Pairing of 6 active electrons in shells of a cubic grain: quasi-spin bounds

The model keeps four levels at ε = 0, 3, 6, 8 (in model units), with room for Ω = 1, 3, 3, 3 time-reversed pairs. All 6 electrons are paired (seniority 0). With p_j pairs in level j, and S₊ = Σ S_j₊ creating a pair in any state,
H = 6 p₂ + 12 p₃ + 16 p₄ − G S₊S₋, G = 0.4.
Bound the lowest energy E in this sector.

Bounds are rounded outwards (lower ones down, upper ones up), and the terms that go into them to the safe side. Gaps come from the printed numbers, unless stated otherwise.

The levels are quasi-spins 1/2, 3/2, 3/2, 3/2, with S_j₊S_j₋ = p_j(Ω_j − p_j + 1). The Fermi sea p = (1, 2, 0, 0) gives E ≤ 12 − 0.4·(1·1 + 2·2) = 10. The total quasi-spin is ≤ 5, so its Casimir gives S₊S₋ ≤ 3·8 = 24 and E ≥ 12 − 0.4·24 = 2.4. The state φ that attains 24 fills each level to 3/10, and has energy (3/10)·102 − 9.6 ≤ 21.000.

Schur complement. The state φ draws 3 of 10 places without replacement, so its energy variance is (3·7/9)·[1308/10 − (102/10)²] ≤ 62.44. Orthogonal to φ the quasi-spin is ≤ 4, so S₊S₋ ≤ 2·7 and H ≥ 12 − 0.4·14 = 6.4. The lower root of (21 − E)(6.4 − E) = 62.44 gives E ≥ 2.942.

Cauchy–Schwarz. With weights w = 0.24, 0.47, 0.18, 0.11 of sum 1, S₊S₋ ≤ Σ S_j₊S_j₋/w_j, so H ≥ Σ f_j(p_j) with convex f_j:
f₁ = −(0.4/0.24) p(2 − p), increments −1.667
f₂ = 6 p − (0.4/0.47) p(4 − p), increments 3.447, 5.149, 6.851
f₃ = 12 p − (0.4/0.18) p(4 − p), increments 5.333, 9.778, 14.222
f₄ = 16 p − (0.4/0.11) p(4 − p), increments 5.091, 12.364, 19.636
The 3 smallest increments end at 5.091 (next: 5.149) and give p = (1, 1, 0, 1), so E ≥ −1.6667 + 3.4468 + 0 + 5.0909 ≥ 6.871.

Two-level pieces. Write H as a sum of three pieces, each with one step of the spectrum and a share of G, so that E is at least the sum of their minima. With q pairs above level k, a piece is tridiagonal in q, for two quasi-spins that Perron–Frobenius makes maximal.
k | piece | quasi-spins | q | lowest ≥
1 | 6 q − 0.004 S₊S₋ | 1/2, 9/2 | 2 to 3 | 11.9319
2 | 6 q − 0.392 S₊S₋ | 2, 3 | 0 to 3 | −3.7124
3 | 4 q − 0.004 S₊S₋ | 7/2, 3/2 | 0 to 3 | −0.0602
Piece 1 has diagonal (11.932, 17.916) and off-diagonal −0.004·(√21). Shifted by −11.9319, its pivots are 0.000100, 2.6 > 0.
Piece 2 has diagonal (−2.352, 1.296, 6.512, 13.296) and off-diagonal −0.392·(6, √60, √48). Shifted by 3.7124, its pivots are 1.36, 0.942, 0.437, 0.13 > 0.
Piece 3 has diagonal (−0.06, 3.94, 7.956, 11.988) and off-diagonal −0.004·(√45, √48, √21). Shifted by 0.0602, its pivots are 0.000200, 0.400, 8.01, 12 > 0.
Summing all three, E ≥ 8.159.

Barta. No off-diagonal element of H is positive, so E is at least the least local energy Hψ/ψ of any ψ > 0. With the amplitude Π x_j^p_j on each placement of the 3 pairs, Hψ/ψ = Σ 2ε_j p_j − G[3 + (Σ p_j/x_j)(Σ (Ω_j − p_j) x_j)]. For x = 1, 0.54, 0.133, 0.0946, the five lowest of the 16 fillings p and the highest are
(1, 2, 0, 0): 12 − 0.4·(3 + 4.7038·1.2228) ≥ 8.499
(0, 0, 0, 3): 48 − 0.4·(3 + 31.71248·3.019) ≥ 8.504
(0, 0, 3, 0): 36 − 0.4·(3 + 22.5564·2.9038) ≥ 8.600
(0, 0, 1, 2): 44 − 0.4·(3 + 28.6605·2.9806) ≥ 8.629
(0, 0, 2, 1): 40 − 0.4·(3 + 25.6085·2.9422) ≥ 8.661
(0, 2, 0, 1): 28 − 0.4·(3 + 14.2746·2.1282) ≥ 14.648
So E ≥ 8.499.

The projected BCS state (S₁₊ + 0.26 S₂₊ + 0.048 S₃₊ + 0.03 S₄₊)³|0⟩/3! has a squared norm of about 0.0161, the t³ coefficient of (1 + t) (1 + 0.0676 t)³ (1 + 0.002304 t)³ (1 + 0.0009 t)³. It has ⟨p⟩ ≈ 0.972, 1.89, 0.0965, 0.0380 and, from unrounded values, Σ 2ε_j⟨p_j⟩ ≤ 13.12511 and ⟨S₊S₋⟩ ≥ 9.96067, so E ≤ 13.12511 − 0.4·9.96067 ≤ 9.1409. Barta's least and greatest local energies Hψ/ψ for a converged ψ > 0 (16 components, 10 ms) give 9.1127 ≤ E ≤ 9.1128, with ⟨p⟩ ≈ 0.973, 1.89, 0.0948, 0.0388. That upper bound is a gain of 0.8872 on the sea, of which this projected state misses 3.2%.

The column G = 0.4 gives the gap from each lower bound above to 9.1128, as a share of that gain. The other two use their own gains, and retuned, unrounded bounds.
method | G = 0.1 | G = 0.4 | G = 1.6 | time
Casimir | 4164% | 757% | 92% | <1 ms
Schur | 8714% | 696% | 33% | <1 ms
Cauchy–Schwarz | 969% | 253% | 71% | 40 ms
two-level pieces | 274% | 108% | 13% | 30 ms
Barta | 175% | 69% | 6.2% | 30 ms